Local-energy lower bounds in the M = 0⁺ sector of a two-dimensional trion X⁻ with masses 4 : 1 : 8

Particles 1 and 2 are electrons from different bands, with masses 4 and 1, and 3 is a hole of mass 8. They move in a continuous plane with parabolic bands and 1/r potentials. With ħ = e²/ε = 1,
H = p₁²/8 + p₂²/2 + p₃²/16 − 1/r₁ − 1/r₂ + 1/r₁₂,
where r₁ and r₂ are measured from particle 3 and p₃ = −p₁ − p₂.
The M = 0⁺ sector has angular momentum 0 and even parity under reflection. Its continuum starts at E∞ = −16/3, the 1s energy of the exciton (1, 3), whose reduced mass is 8/3. Bound the bottom E₁ of its spectrum from below without knowing any higher level, with gaps relative to |E∞|.

Bounds are rounded outwards (lower ones down, upper ones up). Gaps come from the printed numbers, as does the final percentage, which is rounded up.

Barta's inequality. Take φ = exp(−S), which needn't be normalizable. Writing ψ = φf gives ⟨H⟩ = ∫ |φ|² Σᵢ|∇ᵢf|²/(2mᵢ) + ⟨Hφ/φ⟩, so E₁ is at least the infimum of the local energy Hφ/φ = V + Σᵢ(ΔᵢS − |∇ᵢS|²)/(2mᵢ). The poles of the potential V cancel if S's slope in each distance is exactly that pair's reduced mass times its attraction, divided by ½ (in a plane), here (8/3) × 1/0.5, (8/9) × 1/0.5 and −0.8 × 1/0.5. That gives S₀ = (16/3)r₁ + (16/9)r₂ − 1.6r₁₂ and, with θᵢ the angle at particle i,
Hφ/φ = −392/45 + (32/15) cos θ₁ + (128/45) cos θ₂ − (32/27) cos θ₃.
This is least on a straight line, since a stationary triangle would need all three cosines' coefficients to share a strict sign. With particle 1, 2 or 3 in the middle it is −248/27, −1432/135 or −344/135, so E₁ ≥ −1432/135. Dropping the repulsion and p₃² gives −10, which is better. From above, 126 Hylleraas terms reach only −5.33321, so the bound is E₁ ≤ E∞ ≤ −5.33333.

Cubic corrections. Take S = S₀ + P/(ℓ² + r₁² + r₂²) with ℓ = 0.8, where the cubic P leaves those slopes unchanged wherever two particles meet. Hφ/φ is concave in P, so the best P solves a convex problem. Its terms were dropped one at a time, always the one least missed on a sample of triangles. The table admits them in the reverse order, and gives the best bound so far:
term added | E₁ ≥ | gap/|E∞|
r₁₂² | −1432/135 | 0.99
r₂(r₁² − r₁₂²) | −1432/135 | 0.99
r₁³ | −9.72 | 0.82
r₂³ | −7.74 | 0.45
r₁(r₂² − r₁₂²) | −7.26 | 0.36
r₁₂³ | −7 | 0.31
[r₁r₂(r₁ + r₂ − r₁₂) + r₁₂(r₁² + r₂²)/2] | −6.66 | 0.25
r₂² | −6.61 | 0.24
r₁² | −6.59 | 0.24
r₁₂(r₁² − r₂²) | −6.58 | 0.23
With all the terms, ℓ = 0.1 gives −7.66, ℓ = 0.4 gives −6.73 and ℓ = 2 gives −7.2.

Certificates. Clearing denominators turns Hφ/φ − E into a polynomial of degree 11, and its Bernstein coefficients are checked to be nonnegative on boxes of size and shape that cover all triangles, however large. With P's coefficients rounded, which can cost a little,
P = 0.93r₁₂² − 2r₁³ − 0.99r₂³ − 0.99r₂(r₁² − r₁₂²) proves E₁ ≥ −7.77;
P = 1.05r₁₂² − 2.35r₁³ − 1.65r₂³ − 1.24r₁₂³ − 1.72r₁(r₂² − r₁₂²) − 1.91r₂(r₁² − r₁₂²) + 1.85[r₁r₂(r₁ + r₂ − r₁₂) + r₁₂(r₁² + r₂²)/2] proves E₁ ≥ −6.69. On a few triangles, the local energy of S₀ compares as follows with that for the last P, whose three parts use the unrounded slopes:
r₁, r₂, r₁₂ | Hφ/φ for S₀ | S's three slopes | V | terms linear in S | quadratic term | Hφ/φ
0.3, 0.6, 0.3 | −9.2 | 4.85, 0.667, −0.338 | −1.7 | 3.4 | −5.3 | −3.6
0.3, 0.6, 0.6 | −6.0 | 4.86, 0.764, 0.233 | −3.33 | 3.01 | −5.14 | −5.46
0.3, 0.6, 0.9 | −2.5 | 5.11, 1.09, 0.191 | −3.9 | 2.8 | −5.3 | −6.4
0.3, 1.5, 1.2 | −9.2 | 5.12, −0.201, 0.618 | −3.2 | 3.1 | −4.1 | −4.2
0.6, 0.3, 0.3 | −10.6 | 3.61, 1.56, −0.369 | −1.7 | 4.0 | −4.8 | −2.5
0.6, 0.9, 1.2 | −4.5 | 4.31, 0.547, 0.526 | −1.9 | 0.3 | −4.4 | −6.0
0.6, 3, 3 | −5.8 | 5.29, −0.0851, 0.272 | −1.7 | 1.5 | −5.3 | −5.5
1.5, 0.6, 1.2 | −8.4 | 2.57, 1.79, 0.509 | −1.5 | 2.0 | −3.6 | −3.1

What holds the cubic bound down at ℓ = 0.8. The dual optimum (uncertified) is a distribution over the triangles where Hφ/φ is least. Each row merges nearby triangles and shows the heaviest:
weight | r₁, r₂, r₁₂
44% | 0.35, 0.76, 1.01
21% | ≈ 0, 0.610, 0.610 (flat)
15% | 0.133, 0.133, ≈ 0 (flat)
12% | infinitely large, as 1.00 : 1.00 : ≈ 0 (flat)
5% | infinitely large, as 1.00 : ≈ 0 : 1.00 (flat)
2% | 0.331, ≈ 0, 0.331 (flat)
1% | all others

Higher degrees. Take S = S₀ + P/(ℓ² + r₁² + r₂²)ⁿ, with P of degree 2n + 1 and ℓ from a coarse scan:
n | coefficients | ℓ | E₁ ≥ | gap/|E∞| | seconds
1 | 10 | 0.8 | −6.58 | 0.23 | 1
2 | 40 | 0.4 | −5.38 | 0.0088 | 20
3 | 98 | 0.5 | −5.33611 | 5.2e-4 | 80
So −5.33611 ≤ E₁ ≤ −5.33333. That doesn't decide whether electron 2 binds, but any binding is under 0.053% of |E∞|.